Closed-walk bounds for the Γ-matrix Kitaev model on a 1/4-depleted square lattice, K = (2, 3)

Spins 3/2, each with five anticommuting Hermitian matrices Γ that square to 1, sit on an infinite square lattice with 1/4 of its sites removed. Its 2D cell has six sites (A1, A2, B1, B2, C1, C2), and B1(0,−1) is B1 shifted by (0,−1) cells. Each cell's eight bonds form two symmetry classes:
class 1, K₁ = 2: A1–B1, A1–B2, A2–B1(0,−1), A2–B2(−1,−1) (making chains)
class 2, K₂ = 3: A1–C1, A1–C2, A2–C1, A2–C2 (making squares)
A site uses a different Γ for each of its bonds in H = Σ K ΓᵢΓⱼ. Bound the ground-state energy per site, e, without assuming a flux sector.

Bounds are rounded outwards (lower ones down, upper ones up), and any percentage after “over” down. Gaps come from the printed bounds.

Kitaev's mapping turns H into free Majorana fermions with conserved bond signs uᵢⱼ = −uⱼᵢ = ±1. For the best signs, e = −⟨|ε|⟩/2, averaged over the eigenvalues ε of Mᵢⱼ = iKuᵢⱼ. Row sums show |ε| ≤ 10. The moments μₙ = ⟨εⁿ⟩ count closed walks, and odd loops cancel against their reverses. Let w₁ be the mean product of iu around these loops, from −1 (π flux) to 1:
w₁: A1–C1–A2–C2, one square a cell
With ΣK² = 26 at A1, 8 at B1 and 18 at C1,
  μ₂ = 52/3
  μ₄ = 580 + 108w₁
  μ₆ = 65416/3 + 8424w₁
  μ₈ = 2637200/3 + 486864w₁

Per cell, M maps the amplitudes of four B and C sites onto only two A sites, so 1/3 of the modes are zero in every sector. Leaving those out makes μ₀ = 2/3. Cauchy–Schwarz gives e ≥ −√(μ₀μ₂)/2 ≥ −1.6997. An even polynomial that touches t = |ε| from above at 5 and 6 uses more:
  135900 + 13711t² − 152t⁴ + t⁶ − 79860t = (t − 5)²(t − 6)²(151 + 22t + t²) ≥ 0.
Averaging gives 79860⟨|ε|⟩ ≤ 785708/3 − 7992w₁, which is at most 809684/3, at w₁ = −1. So e ≥ −202421/119790 > −1.6898.

For a trial sector, take u = 1 along each bond as listed, but −1 on A1–B1 and A2–C2, repeated in every cell. Then w₁ = −1, and this sector has μ₄ = 472 and μ₆ = 40144/3. Hölder's inequality gives e ≤ −√(μ₂³/μ₄)/2 ≤ −1.6608, and polynomials under |ε| of degree 8, 12, 16, 20 and 60 give −1.6888, −1.6893, −1.6893, −1.6893 and −1.6893. An uncertified band sum is −1.6894.

Any even polynomial above |ε| on [0, 10] bounds e from below once every loop is given its worst flux. A linear program picks one of each degree, and Sturm's theorem checks it. An entry keeps the bound of an earlier polynomial, of the same or a lower degree, where that is higher. The last two columns describe the uncertified optimum, and unlike the others use that two loops' signs can fix a third's.
degree | loop types | e ≥ | relative gap to −1.6893 | touches at t | w₁
2 | 0 | −1.6997 | 0.62% | 5.1 | –
4 | 1 | −1.6951 | 0.34% | 5.1, 10.0 | −1
6 | 1 | −1.6895 | 0.012% | 4.5, 5.6 | −1
8 | 1 | −1.6895 | 0.012% | 4.5, 5.6, 10.0 | −1
10 | 1 | −1.6894 | 0.0059% | 4.4, 5.1, 5.7 | −1
12 | 5 | −1.6894 | 0.0059% | 4.4, 5.1, 5.7, 5.8 | −1
14 | 5 | −1.6894 | 0.0059% | 4.3, 4.8, 4.9, 5.3, 5.5, 5.7, 5.8 | −1
16 | 9 | −1.6894 | 0.0059% | 4.3, 4.4, 4.6, 4.8, 5.3, 5.5, 5.8 | −1
18 | 9 | −1.6894 | 0.0059% | 4.2, 4.3, 4.8, 5.0, 5.3, 5.7, 5.8, 6.0 | −1
20 | 35 | −1.6894 | 0.0059% | 4.0, 4.3, 4.4, 4.7, 5.0, 5.3, 5.5, 5.7, 5.8, 6.0 | −1

The best lower bound is the table's entry for degree 10, from a separate polynomial that isn't printed. So −1.6894 ≤ e ≤ −1.6893. At degree 20, and using that two loops' signs can fix a third's, w₁ ≥ −0.99 would force e ≥ −1.6888, so over 99% of those squares have π flux.